Cutting a 10-site piece of the triangular lattice into fragments: lower bounds in the attractive Hubbard model

The sites, with one orbital each, lie on a triangular grid:

     1       2
       3   4   5
 6   7       8
   9  10

The 13 nearest-neighbour bonds are 3–4–5, 6–7, 9–10, 1–3, 2–4, 2–5, 3–7, 4–8, 5–8, 6–9, 7–9 and 7–10. The Hamiltonian is H = −t Σ hᵢⱼ + U Σ nᵢ↑nᵢ↓, where hᵢⱼ = Σσ (c†ᵢσ cⱼσ + h.c.) hops along a bond. Here t = 1 and U = −6, so energies are in units of t.

We bound E₀, the lowest energy of this finite lattice model with 10 electrons, using interacting pieces of at most five sites.

Bounds are rounded outwards (lower ones down, upper ones up). Gaps and percentages come from the printed numbers.

From above, the best determinant found gives −33.918 and a Lanczos vector of spin 0 over 63,504 determinants gives E₀ ≤ −35.051, with a hopping energy of −8.99. For a lower bound, put xᵢ = nᵢ − 1 and qᵢ = xᵢ²/2. Since Σxᵢ = 0, the on-site terms equal −6Σqᵢ, and any multiple μΣxᵢ can be subtracted. If H is cut into pieces, E₀ is at least the sum of their lowest eigenvalues, each taken over all electron numbers N and spins S (Anderson's bound).

Start with the bonds. Each term is shared equally among those of the 13 pieces that contain it. Here μ = 0. Like pieces share a row.

piece | how many | N, S | energy ≥
−h₁₃ − 6q₁ − 2q₃ | 1 | 2, 0 | −4.8285
−h₂₄ − 3q₂ − (3/2)q₄ | 4 | 2, 0 | −3.4197
−h₂₅ − 3q₂ − 2q₅ | 4 | 2, 0 | −3.6085
−h₃₄ − 2q₃ − (3/2)q₄ | 4 | 2, 0 | −3.0581

So E₀ ≥ −4.8285 − 4×3.4197 − 4×3.6085 − 4×3.0581 = −45.1737. The pieces' ground states disagree: ⟨q₃⟩ is 0.350 in {3, 4} but 0.427 in {1, 3} (the symmetry-averaged trial state has 0.428). Moving a little of a term to the piece where it contributes the higher energy raises the sum.

The next table tunes the shares, then adds a free-electron piece that spans the whole graph (its minimum is −Σ|one-electron levels|), and then lets overlapping pieces trade terms Sᵢ·Sⱼ, xᵢxⱼ and longer hops that cancel in the sum. Each entry has its own tuned μ. A piece that lies inside a larger one is dropped. A linking piece is a bond that those rings miss, with its neighbours if that makes at most six.

pieces | how many | sites in each | equal | tuned | free piece | trades | gap/hopping energy | seconds
bonds | 13 | 2 | −45.174 | −45.017 | −40.449 | −40.449 | 60% | 0.5
stars (a site and its neighbours) | 3 | 4–5 | −35.959 | −35.132 | −35.132 | −35.130 | 0.88% | 1.1
connected triples | 17 | 3 | −39.469 | −37.431 | −37.413 | −37.277 | 25% | 1.2
triangles with linking pieces | 5 | 3–4 | −37.681 | −37.395 | −37.260 | −37.251 | 24% | 0.4
connected sets of four | 21 | 4 | −39.017 | −35.753 | −35.753 | −35.685 | 7.1% | 3.1
fused triangles (joined in pairs where they share a bond) with linking pieces | 3 | 4 | −36.043 | −35.866 | −35.866 | −35.866 | 9.1% | 0.4

For the stars, the three steps remove 91%, 0% and 0.2% of the equal shares' gap.

Here is a whole certificate on the stars, with the shares from the column “tuned” rounded. Here μ = 0.07. Copies are images under the symmetries of H. A piece's slack is its mean in the symmetry-averaged trial state less its bound.

piece | copies | N, S | energy ≥ | slack
−h₁₃ − 0.47(h₃₄ + h₃₇) − 6q₁ − 6.14q₃ − 0.07x₁ − 0.17x₃ | 1 | tie, 2 to 4 electrons | −6.927 | 0.055
−(h₂₄ + h₂₅ + h₄₅ + h₄₈ + h₅₈) − 0.53h₃₄ − 6(q₂ + q₄ + q₅ + q₈) + 0.07q₃ − 0.07(x₂ + x₄ + x₅ + x₈) + 0.05x₃ | 2 | 4, 0 | −14.105 | 0.015

So E₀ ≥ −6.927 − 2×14.105 = −35.137. The slacks of all copies add up to 0.085, which is this certificate's gap up to rounding, and 65% of that lies in the piece on {1, 3, 4, 7}. The best entry in the table of all the cuts gives −35.130 ≤ E₀ ≤ −35.051.